Extinction rate of a population with splitting

Each site of an infinite chain is empty (0) or holds a particle (1). Strings of adjacent sites change as follows:
1 → 0 at rate 1
010 → 101 at rate 0.75
Bound the gap α above the empty state: the supremum of the rates at which the mean particle number decays exponentially from every finite start.

Bounds are rounded outwards (lower ones down, upper ones up). Percentages come from the printed bounds.

Let [w] count the occurrences of a pattern w, with * for any site, and let a prime denote the expected rate of change. Empty sites can be eliminated, as in [10] = [1] − [11]. Then
[1]′ = −0.25[1] − 1.5[11] + 0.75[111]
[11]′ = −2[11] + 1.5[1*1] − 1.5[111] − 0.75[1*11] − 0.75[11*1] + 1.5[1111]
[1*1]′ = 0.75[1] − 1.5[11] − 3.5[1*1] + 2.25[111] + 1.5[1**1] − 1.5[1111] − 0.75[1**11] + 0.75[1*111] − 0.75[11**1] + 0.75[111*1]
[111]′ = −3[111] + 0.75[1*11] + 0.75[11*1] − 1.5[1111] − 1.5[11*11] + 1.5[11111]

Lower bounds. These equations need not close. It is enough to find a combination F, at least a multiple of the particle number, with F′ ≤ −γF in every finite configuration; then α ≥ γ.
- F = [1] has F′ = −0.25[1] − 1.5[11] + 0.75[111]. On the configurations 1, 11, 101, 111, 1001, 1011, 1101, 1111, −F′/F is 0.25, 1.00, 0.25, 1.00, 0.25, 0.75, 0.75, 1.00. In general −F′ − 0.25F = 0.75[11] + 0.75[011] ≥ 0, so α ≥ 0.25.
- F = 30[1] − 15[11] − 7[1*1] + 7[111] = 15[1] + 8[01] + 7[001] has F′ = −12.75[1] − 4.5[11] + 2[1*1] + 8.25[111] − 10.5[1**1] + 16.5[1*11] + 16.5[11*1] − 22.5[1111] + 5.25[1**11] − 5.25[1*111] + 5.25[11**1] − 10.5[11*11] − 5.25[111*1] + 10.5[11111]. On the configurations 1, 11, 101, 111, 1001, 1011, 1101, 1111, −F′/F is 0.43, 0.67, 0.44, 0.62, 0.60, 0.51, 0.51, 0.59. In general −F′ − 0.42F = 0.02[1] + 0.13[001] + 0.68[111] + 0.75[0011] + 1.07[0101] + 5.25[1001] + 4.93[1100] + 5.25[00011] + 5.25[01001] ≥ 0, so α ≥ 0.42.

Upper bounds. Ending the process once its particles span more than 3 sites only speeds the decay. The shapes 1, 11, 101, 111 then have the generator G = [[−1.75,0,0.75,0], [2,−2,0,0], [2,0,−3.5,0], [0,2,1,−3]]. The vector f = (6, 13, 5, 16) has −Gf = (6.75, 14, 5.5, 17) ≤ 1.13f, so α ≤ 1.13. Widths 2, 4, 6, 9, 12 with f optimized give 1.75, 0.722, 0.543, 0.4968, 0.4887 (the last in 3 s).

An F with F′ ≥ −γF likewise gives α ≤ γ. Linear programs over the patterns up to each length, verified in integers, give:
length | α ≥ | α ≤ | seconds
1 | 0.250 | 1.00 | 0.2
2 | 0.250 | 0.784 | 0.2
3 | 0.428 | 0.652 | 0.2
4 | 0.460 | 0.563 | 0.2
5 | 0.4808 | 0.525 | 0.3
6 | 0.4857 | 0.507 | 0.7
8 | 0.4868 | 0.4925 | 11

So 0.4868 ≤ α ≤ 0.4887, a width of 0.39% of the upper bound. Counts of single sites reach 51% of the upper bound.